The best order of 7 unequal ions in a linear harmonic trap

7 classical particles move on the x axis: 3 of kind A (charge q = 1, trap energy x²), 2 of kind B (charge q = 1, trap energy 1.5x²) and 2 of kind C (charge q = 3, trap energy 0.5x²). A pair at distance r adds qq′/r. Find the order in the ground state, and enclose its energy E₀.

Bounds, including the cost of other orders, are rounded outwards (lower ones down, upper ones up), and the closest rival's energy down and its slack up. Percentages come from the printed bounds.

Clusters first. Write each trap energy as kx²/2. The k total 14, so Lagrange's identity bounds the trap energy below by Σ_pairs kk′r²/28, and each pair can be minimized alone.
pair | number | energy | best r | minimum
AA | 3 | (1/7)r² + 1/r | 1.518 | 0.9880
AB | 6 | (3/14)r² + 1/r | 1.326 | 1.1309
AC | 6 | (1/14)r² + 3/r | 2.759 | 1.6311
BB | 1 | (9/28)r² + 1/r | 1.159 | 1.2946
BC | 4 | (3/28)r² + 3/r | 2.41 | 1.8671
CC | 1 | (1/28)r² + 9/r | 5.013 | 2.6928
So E₀ ≥ 30.99. The sum of a triple's three such pair energies has the minimum (certified as below) AAA 3.307 (×1), ABA 3.481 (×6), AAC 4.450 (×6), ABB 3.884 (×3), ABC 4.729 (×12), CAC 5.969 (×3), BBC 5.214 (×2), CBC 6.429 (×2). Each pair lies in 5 triples, and dividing the total by 5 gives E₀ ≥ 32.09. The 35 clusters of 4, divided by 10, give 33.30. The 21 clusters of 5, divided by 10, give 34.25.

In a fixed order each pair energy is convex in x′ − x, so it lies above its tangent at trial positions, a constant force qq′/r². The particles then decouple. With G the net force on one from the others, minimizing kx²/2 − Gx gives E ≥ E_trial − Σ (kx − G)²/(2k) for that whole order. Take CAABBAC at −2.87, −1.27, −0.63, −0.04, 0.53, 1.2, 2.81. For each later particle, a row gives the distance, the pair energy and the force on that particle.
C₁ | 1.6, 1.875, 1.1719 | 2.24, 1.33929, 0.5979 | 2.83, 1.06007, 0.3746 | 3.4, 0.88235, 0.2595 | 4.07, 0.7371, 0.1811 | 5.68, 1.58451, 0.279
A₂ | 0.64, 1.5625, 2.4414 | 1.23, 0.81301, 0.661 | 1.8, 0.55556, 0.3086 | 2.47, 0.40486, 0.1639 | 4.08, 0.73529, 0.1802
A₃ | 0.59, 1.69492, 2.8727 | 1.16, 0.86207, 0.7432 | 1.83, 0.54645, 0.2986 | 3.44, 0.87209, 0.2535
B₄ | 0.57, 1.75439, 3.0779 | 1.24, 0.80645, 0.6504 | 2.85, 1.05263, 0.3693
B₅ | 0.67, 1.49254, 2.2277 | 2.28, 1.31579, 0.5771
A₆ | 1.61, 1.86335, 1.1574
particle | G | kx | slack
C₁ | −2.864 | −2.87 | 1.8×10⁻⁵
A₂ | −2.5832 | −2.54 | 0.00047
A₃ | −1.1287 | −1.26 | 0.0043
B₄ | −0.1893 | −0.12 | 0.00080
B₅ | 1.5844 | 1.59 | 5.2×10⁻⁶
A₆ | 2.3643 | 2.4 | 0.00032
C₇ | 2.8165 | 2.81 | 2.1×10⁻⁵
The rows' pair energies sum to 7.47832 + 4.07122 + 3.97553 + 3.61347 + 2.80833 + 1.86335, and the trap adds 11.94005. The minimum for CAABBAC is therefore in [35.7443, 35.7503].

trial for CAABBAC | lower | upper | gap/E₀
equal spacing 0.9 from −2.7, matched to the equilibrium | 13 | 40 | 76%
equilibrium rounded to 0.1 | 35.12 | 35.81 | 1.9%
equilibrium rounded to 0.01 | 35.7443 | 35.7503 | 0.017%
equilibrium rounded to 0.001 | 35.749742 | 35.749779 | 0.00010%
Measured from the final upper bound, the cluster bounds leave 13%, 10%, 6.9% and 4.2%.

The closest rival, CABABAC, taken at −2.83, −1.22, −0.56, 0, 0.56, 1.22, 2.83, has the unbalanced forces −0.009, −0.037, −0.005, 0, 0.005, 0.037, 0.009, so it can't go below its energy less its slack, 35.925 − 0.001 = 35.924. Certifying all 108 orders (up to reflection) at their equilibria, in interval arithmetic, took 0.3 s. The table has the lowest 14 and the highest two.
rank | order | spacings | E, at least
1 | CAABBAC | 1.60, 0.65, 0.58, 0.57, 0.67, 1.61 | 35.749775
2 | CABABAC | 1.61, 0.66, 0.56, 0.56, 0.66, 1.61 | 35.925
3 | CAABABC | 1.60, 0.64, 0.58, 0.57, 0.59, 1.67 | 36.265
4 | CAAABBC | 1.59, 0.64, 0.57, 0.55, 0.60, 1.68 | 36.369
5 | CABAABC | 1.61, 0.66, 0.56, 0.56, 0.58, 1.67 | 36.455
6 | CBAAABC | 1.67, 0.58, 0.55, 0.55, 0.58, 1.67 | 36.99
7 | AABBACC | 0.69, 0.61, 0.56, 0.60, 1.14, 1.84 | 40.23
8 | AAABBCC | 0.67, 0.59, 0.56, 0.58, 1.16, 1.85 | 40.29
9 | AABABCC | 0.68, 0.60, 0.55, 0.57, 1.16, 1.85 | 40.43
10 | ABABACC | 0.71, 0.55, 0.55, 0.60, 1.13, 1.83 | 40.66
11 | ABBAACC | 0.72, 0.57, 0.55, 0.59, 1.13, 1.83 | 40.73
12 | ACBBAAC | 0.87, 1.03, 0.57, 0.58, 0.64, 1.61 | 40.81
13 | ABAABCC | 0.71, 0.55, 0.55, 0.57, 1.16, 1.84 | 40.88
14 | ACABBAC | 0.86, 1.01, 0.58, 0.56, 0.66, 1.62 | 40.91
107 | ABACCAB | 0.67, 0.50, 0.74, 1.13, 0.72, 0.52 | 56.10
108 | BAACCAB | 0.53, 0.51, 0.74, 1.13, 0.71, 0.52 | 57.13
The first equilibrium's energy is at most 35.749776. So 35.749775 ≤ E₀ ≤ 35.749776, and the ground state is CAABBAC. Any inequivalent order costs at least 0.17 more, about 0.48% of E₀.